The anatomy of a DQG certificate for C₃HNO (SMILES O=C=NC#C) with C2–N at 2.5 Å, (10e, 10o)

The model geometry is planar Cs, with these bond lengths in Å: C1–O 1.15; C1–N 1.21; C2–N 1.27; C2–C3 1.21; C3–H 1.04. Angles: O–C1–N 180°, N–C2–C3 180°, C2–C3–H 180°, C2–N–C1 160°. From there C2–N is set to 2.5 Å, the pieces moving rigidly. H is the Coulomb Hamiltonian of 10 electrons in the 10 natural orbitals of a ¹A′ CASSCF/6-31G solution, with 12 inner orbitals (10 a′, 2 a″) kept full. This finite model is defined by its integrals in double precision, and its lower bounds say nothing about the continuum.

Orbitals (Cs labels; main atomic weights):
1 (a′): σ(C2–C3, C3–H); C3 2s 46%, C2 2s 24%
2 (a′): σ(C2–C3, C3–H); C3 2p 55%, H 1s 28%
3 (a″): π(C2–C3); C3 2p 51%, C2 2p 49%
4 (a′): in-plane π(C2–C3); C3 2p 51%, C2 2p 49%
5 (a′): mixed; N 2p 39%, C2 2p 28%, C2 2s 20%
6 (a′): mixed; N 2p 36%, C2 2p 28%, C2 2s 21%
7 (a′): in-plane π*(C2–C3); C2 2p 51%, C3 2p 49%
8 (a″): π*(C2–C3); C2 2p 51%, C3 2p 49%
9 (a′): σ*(C2–C3, C3–H); C3 2s 47%, H 1s 35%
10 (a′): σ*(C2–C3, C3–H); C3 2p 39%, H 1s 22%, C2 2s 18%

The determinant Φ with occupations |2222200000⟩ lies at −242.9714 hartree. E is H's lowest singlet eigenvalue, in millihartree (mEh) from there, and −E will be called the correlation energy. Which spin and symmetry blocks of the D, Q and G conditions carry the lower bound, and which squares hold its slack?

Energy bounds are rounded outwards (lower ones down, upper ones up). The gaps and percentages that follow come from the printed numbers, except the channels' shares in Φ and Ψ, which are rounded to add up to 100%.

⟨H⟩ is linear in the one- and two-electron density matrices (the moments), so its minimum under conditions that every state obeys is a lower bound, here certified in interval arithmetic. The minimizing moments are called the optimum. With annihilators a, occupations n = a†a and their total N, ⟨B†B⟩ ≥ 0 for any linear combination B of monomials aa (D), a†a† (Q) or a†a (G). The moments are spin-invariant, and obey the sum rules ⟨X(N − 10)⟩ = ⟨XS_z⟩ = 0 for X = 1 or a†a. So the 10 electrons form 15 singlet and 30 triplet pairs, as do the 10 holes. The singlet operators are P(p,q) = (a_p↑a_q↓ + a_q↑a_p↓)/√2, P(p,p) = a_p↑a_p↓ and C(p,q) = (a†_p↑a_q↑ + a†_p↓a_q↓)/√2, and the triplets are represented by R(p,q) = a_p↑a_q↑ and M(p,q) = a†_p↑a_q↓. Each condition thus splits into a singlet and a triplet channel, which are matrices with a row for each operator.

Full CI (9,996 ¹A′ functions) gives a state Ψ with the leading weights |2222200000⟩ 0.554, |2222020000⟩ 0.328, |2221111000⟩ 0.014, |2212110100⟩ 0.014, |2211201100⟩ 0.012, |2202200200⟩ 0.011 and occupations 1.981, 1.978, 1.912, 1.912, 1.249, 0.755, 0.089, 0.089, 0.024, 0.012. With such a weight, Φ may lie well above the Hartree–Fock determinant, which would make relative gaps look smaller. Another singlet lies only about 84 mEh higher, so an optimum may resemble a mixture of states more than Ψ. Ψ proves E ≤ −297.5 and is numerically exact, so a lower bound's gap to that is its own slack. DQG gives E ≥ −340.0 in 3.8 s, a gap of 42.5 mEh, or 14% of the correlation energy.

The multipliers found write H − L = Σ w B†B, with L the bound and w ≥ 0 in mEh, up to the sum rules and the spin average. So in Φ the squares add up to −L = 340 mEh. These are the largest, with the leading terms of each normalized B (all such details are uncertified).
block | terms of B that annihilate Φ | its other terms | w | ⟨B†B⟩ in Φ | product
G singlet A′ | 0.37 C(3,8) + 0.37 C(4,7) − 0.36 C(2,10) + … | −0.20 C(5,5) + 0.18 C(2,2) + 0.16 C(8,3) + 0.16 C(7,4) + 0.09 C(1,1) + … | 1600 | 0.068 | 109
Q singlet A′ | 0.66 P†(5,6) − 0.59 P†(5,5) + … | −0.46 P†(6,6) + … | 254 | 0.21 | 53.3
G singlet A′ | 0.39 C(3,8) + 0.39 C(4,7) − 0.36 C(5,6) + … | −0.28 C(6,5) − 0.17 C(2,2) + 0.17 C(5,5) + 0.09 C(8,3) + 0.09 C(7,4) + … | 297 | 0.098 | 29.1
G singlet A′ | 0.45 C(9,10) + 0.42 C(1,2) + 0.40 C(2,9) + … | −0.14 C(1,1) + 0.13 C(2,2) + 0.13 C(5,5) − 0.12 C(6,5) − 0.06 C(3,3) + … | 945 | 0.019 | 18.0
That is 62% of the sum.

In Ψ they add up to the gap, and the bound would be exact if every B annihilated Ψ. These are the largest there.
block | terms of B that annihilate Φ | its other terms | w | ⟨B†B⟩ in Ψ | product
G singlet A′ | 0.37 C(3,8) + 0.37 C(4,7) − 0.36 C(2,10) + … | −0.20 C(5,5) + 0.18 C(2,2) + 0.16 C(8,3) + 0.16 C(7,4) + 0.09 C(1,1) + … | 1600 | 0.0022 | 3.52
D triplet A′ | 0.74 R(2,10) + 0.38 R(1,9) − 0.31 R(3,8) + … | none above 0.01 | 1079 | 0.0017 | 1.83
G singlet A′ | 0.54 C(1,4) − 0.43 C(7,9) + 0.34 C(1,7) + … | −0.04 C(9,4) + 0.03 C(6,4) + 0.03 C(7,2) + 0.03 C(7,1) − 0.02 C(5,5) + … | 476 | 0.0037 | 1.76
G singlet A″ | 0.54 C(1,3) − 0.43 C(8,9) + 0.34 C(1,8) + … | −0.04 C(9,3) + 0.03 C(8,2) + 0.03 C(6,3) + 0.03 C(8,1) − 0.01 C(8,5) | 476 | 0.0036 | 1.71
That is 21% of the sum.

Each channel's share of those two sums, over all its squares before rounding, and the bound without it:
channel | rows | in Φ | in Ψ | E ≥ without it | factor on the gap
D singlet | 55 | 5% | 10% | −351.4 | ×1.27
D triplet | 45 | < 1% | 11% | −345.1 | ×1.12
Q singlet | 55 | 28% | 12% | −364.3 | ×1.57
Q triplet | 45 | < 1% | 1% | −340.2 | ×1.00
G singlet | 100 | 58% | 50% | −2117 | ×42.8
G triplet | 100 | 9% | 16% | −355.3 | ×1.36

Without the G singlet, the optimum violates G, for example on orbitals 3 [π(C2–C3)], 5 [mixed] and 8 [π*(C2–C3)]. Take B₁ = a†₈↓a₃↓, B₂ = n₅↑ and B₃ = a†₃↑a₈↑.
rounded mean of | Ψ | optimum
B₁†B₁ = n₃↓(1−n₈↓) = n₃↓ − n₃↓n₈↓ | 0.947 | 0.534
B₂†B₂ = n₅↑ | 0.624 | 0.508
B₃†B₃ = (1−n₃↑)n₈↑ = n₈↑ − n₃↑n₈↑ | 0.035 | 0.201
B₁†B₂ = n₅↑a†₃↓a₈↓ | −0.001 | 0.216
B₁†B₃ = a†₃↓a₈↓a†₃↑a₈↑ = a†₃↑a†₃↓a₈↓a₈↑ | −0.138 | −0.387
B₂†B₃ = n₅↑a†₃↑a₈↑ | −0.001 | 0.218
For B = B₁ − B₂ + B₃, the last column gives ⟨B†B⟩ = 0.534 + 0.508 + 0.201 − 2×0.216 − 2×0.387 − 2×0.218 = −0.399, against 1.334 in Ψ.

Without the Q singlet, the optimum violates Q, for example on orbitals 3 [π(C2–C3)] and 4 [in-plane π(C2–C3)]. Take B₁ = a†₄↑a†₄↓ and B₂ = a†₃↑a†₃↓.
rounded mean of | Ψ | optimum
B₁†B₁ = (1−n₄↑)(1−n₄↓) = 1 − n₄↑ − n₄↓ + n₄↑n₄↓ | 0.022 | −0.030
B₂†B₂ = (1−n₃↑)(1−n₃↓) = 1 − n₃↑ − n₃↓ + n₃↑n₃↓ | 0.022 | −0.030
B₁†B₂ = a₄↓a₄↑a†₃↑a†₃↓ = a†₃↑a†₃↓a₄↓a₄↑ | 0.004 | −0.085
The last column's −0.030 for B₁ is already impossible, and the cross term makes it worse. For B = B₁ + B₂, ⟨B†B⟩ = −0.030 − 0.030 − 2×0.085 = −0.230, against 0.052 in Ψ.

Without the G triplet, the optimum violates G, for example on orbitals 7 [in-plane π*(C2–C3)], 8 [π*(C2–C3)] and 10 [σ*(C2–C3, C3–H)]. Take B₁ = a†₇↑a₇↓, B₂ = a†₈↑a₈↓ and B₃ = a†₁₀↑a₁₀↓.
rounded mean of | Ψ | optimum
B₁†B₁ = (1−n₇↑)n₇↓ = n₇↓ − n₇↑n₇↓ | 0.0223 | 0.0074
B₂†B₂ = (1−n₈↑)n₈↓ = n₈↓ − n₈↑n₈↓ | 0.0222 | 0.0072
B₃†B₃ = (1−n₁₀↑)n₁₀↓ = n₁₀↓ − n₁₀↑n₁₀↓ | 0.0046 | 0.0039
B₁†B₂ = a†₇↓a₇↑a†₈↑a₈↓ = a†₇↓a†₈↑a₈↓a₇↑ | −0.0067 | −0.0076
B₁†B₃ = a†₇↓a₇↑a†₁₀↑a₁₀↓ = a†₇↓a†₁₀↑a₁₀↓a₇↑ | −0.0008 | −0.0025
B₂†B₃ = a†₈↓a₈↑a†₁₀↑a₁₀↓ = a†₈↓a†₁₀↑a₁₀↓a₈↑ | −0.0008 | −0.0025
For B = B₁ + B₂ + B₃, the last column gives ⟨B†B⟩ = 0.0074 + 0.0072 + 0.0039 − 2×0.0076 − 2×0.0025 − 2×0.0025 = −0.0067, against 0.0325 in Ψ.

Without the D singlet, the optimum violates D, for example on orbitals 5, 6 [mixed], 7 [in-plane π*(C2–C3)] and 8 [π*(C2–C3)]. Take B₁ = a₆↓a₅↑, B₂ = a₈↓a₈↑ and B₃ = a₇↓a₇↑.
rounded mean of | Ψ | optimum
B₁†B₁ = n₅↑n₆↓ | 0.008 | 0.086
B₂†B₂ = n₈↑n₈↓ | 0.022 | 0.031
B₃†B₃ = n₇↑n₇↓ | 0.022 | 0.031
B₁†B₂ = a†₅↑a†₆↓a₈↓a₈↑ | 0.000 | −0.043
B₁†B₃ = a†₅↑a†₆↓a₇↓a₇↑ | 0.000 | −0.042
B₂†B₃ = a†₈↑a†₈↓a₇↓a₇↑ | 0.004 | −0.012
For B = B₁ + B₂ + B₃, the last column gives ⟨B†B⟩ = 0.086 + 0.031 + 0.031 − 2×0.043 − 2×0.042 − 2×0.012 = −0.046, against 0.060 in Ψ.

Without the D triplet, the optimum violates D, for example on orbitals 3 [π(C2–C3)] and 8 [π*(C2–C3)]. For B = a₈↑a₃↑, B†B = n₃↑n₈↑ has the mean 0.009 in Ψ, but −0.004 in that optimum.

Dropping a single symmetry block of G gives these lower bounds, and factors on the gap.
symmetry | rows | singlet | triplet
A′ | 68 | −2114 (×42.7) | −354.9 (×1.35)
A″ | 32 | −356.1 (×1.38) | −341.0 (×1.02)